Moment bounds for a ligand-bridged ring of ions of spin 1, 1/2 and 1/2

The cluster has seven orbitals and 10 electrons, with model parameters in eV:
- ion A: orbitals d₁ and d₂ at ε = −3.8; U = 4, J = 0.6
- ligands L, M and P: orbital p at ε = −4; U = 4
- ions B and C: orbital d₁ at ε = −1; U = 4
Each atom has Σ εᵢnᵢ + U Σ nᵢ↑nᵢ↓, plus Kanamori's (U − 5J/2)nᵢnⱼ − 2J Sᵢ·Sⱼ + J(c†ᵢ↑c†ᵢ↓cⱼ↓cⱼ↑ + h.c.) for each pair of its orbitals. The hopping −t Σσ (c†ᵢσ cⱼσ + h.c.) has t = 0.8 for A(d₁)–L(p), B(d₁)–L(p), B(d₁)–M(p), C(d₁)–M(p), C(d₁)–P(p) and A(d₁)–P(p).

E(S) is this finite model's lowest energy with total spin S, measured from −19.4 eV, the rounded minimum without hopping. Do high-degree operators on single atoms or bilinears between atoms give the better lower bound?

Bounds are rounded outwards (lower ones down, upper ones up). Gaps and percentages come from the printed numbers, and those marked ≤ are rounded up.

Writing n(s) for n electrons with spin s, the interacting atoms have these lowest energies at and near their fillings:
- A: 1(1/2) at −3.8; 2(0) at −4.2; 2(1) at −5.4; 3(1/2) at −2.4
- L, M and P: 0(0) at 0; 1(1/2) at −4; 2(0) at −4
- B and C: 0(0) at 0; 1(1/2) at −1; 2(0) at 2

Without hopping, a lowest state has 2(1) on A, 2(0) on L, 1(1/2) on B, 2(0) on M, 1(1/2) on C and 2(0) on P, at −5.4 − 4 − 1 − 4 − 1 − 4. With it, numerical eigenvectors give E(0) ≤ −1.16086, E(1) ≤ −1.16228 and E(2) ≤ −1.09317. For certified lower bounds we minimize ⟨H⟩ over symmetric moments that make ⟨X†Y⟩ positive semidefinite for X and Y in one list for the whole cluster, in a state annihilated by Σnᵢ − 10, by the total Sᶻ − S and S⁺, and by operators that lead to an impossible sector. The list always has 1, c, c† and the bilinears within each atom.

One route adds the bilinears between atoms, which gives the D, Q and G conditions. The other makes each interacting atom's density matrix positive, and adds the spin-½ parts of its cubic operators c†cc and quintic ones c†c†ccc, with adjoints, in which just one orbital, a hopping one, appears an odd number of times. For example, with A's orbitals numbered in order, the commutator of c₁↑ with that atom's energy is −3.8c₁↑ + 4n₁↓c₁↑ + 2.2n₂↑c₁↑ + 2.8n₂↓c₁↑ − 0.6S⁻₂c₁↓ + 0.6c†₁↓c₂↓c₂↑. Spin dressing adds Sᶻc↑ + S⁻c↓, with an ion's spin and another atom's hopping electron.

constraints | moments for each S | seconds | E(0) ≥ | E(1) ≥ | E(2) ≥ | gap/|E(1)|
atomic density matrices | 61, 114, 114 | 0.3 | −1.670 | −1.670 | −1.09318 | 44%
those + cubic | 104, 200, 200 | 0.5 | −1.297 | −1.263 | −1.09318 | 8.7%
those + cubic + quintic | 128, 248, 248 | 0.6 | −1.279 | −1.2542 | −1.09318 | 7.9%
DQG | 245, 595, 595 | 2.2 | −1.1677 | −1.16248 | −1.09318 | 0.017%
DQG + atomic density matrices | 248, 600, 600 | 4.5 | −1.1675 | −1.16248 | −1.09318 | 0.017%
both routes | 290, 684, 684 | 6.9 | −1.1647 | −1.16235 | −1.09318 | ≤0.01%
both + spin dressing | 409, 943, 943 | 14 | −1.1629 | −1.16235 | −1.09318 | ≤0.01%

For the triplet, which hopping takes down to −1.16 eV, DQG ends within 0.2 meV, while the atomic route leaves 91.92 meV. The trial states put the singlet 1.42 meV above the triplet, but the best bracket on E(0) is 2.04 meV wide, so the table doesn't prove that order. These are some uncertified optimal moments for S = 1, each rounded on its own, where a hop is Σσ (c†c + h.c.).

mean of | first row | with cubic | DQG | last row | trial state, symmetrized
electrons in A(d₁) | 1.000 | 1.079 | 1.093 | 1.093 | 1.093
electrons in A(d₂) | 1.439 | 1.159 | 1.000 | 1.000 | 1.000
electrons in L(p) | 1.854 | 1.877 | 1.906 | 1.906 | 1.906
electrons in B(d₁) | 1.000 | 1.067 | 1.107 | 1.107 | 1.107
electrons in M(p) | 1.854 | 1.873 | 1.882 | 1.882 | 1.882
spin squared on A | 1.452 | 1.678 | 1.878 | 1.878 | 1.879
spin squared on B | 0.750 | 0.692 | 0.664 | 0.664 | 0.664
hop A(d₁)–L(p) | 0.622 | 0.496 | 0.420 | 0.419 | 0.419
hop L(p)–B(d₁) | 0.622 | 0.512 | 0.410 | 0.410 | 0.410
hop B(d₁)–M(p) | 0.622 | 0.518 | 0.507 | 0.507 | 0.507
spin product of A and B | −0.154 | −0.142 | 0.003 | 0.004 | 0.004

Scaling every hopping changes the comparison as follows, leaving out S = 2 (within 1 meV throughout).

S | factor | E(S) ≤ | with cubic | gap | DQG | gap
0 | 0.25 | −0.079408 | −0.08018 | 0.97% | −0.079448 | 0.050%
0 | 0.5 | −0.31104 | −0.3225 | 3.7% | −0.31162 | 0.19%
0 | 2 | −3.8872 | −4.643 | 19% | −3.9405 | 1.4%
0 | 4 | −12.1725 | −13.254 | 8.9% | −12.1965 | 0.20%
1 | 0.25 | −0.079419 | −0.08005 | 0.79% | −0.079420 | ≤0.01%
1 | 0.5 | −0.31120 | −0.3203 | 2.9% | −0.31122 | ≤0.01%
1 | 2 | −3.8905 | −4.362 | 12% | −3.8930 | 0.064%
1 | 4 | −12.22322 | −12.477 | 2.1% | −12.22339 | ≤0.01%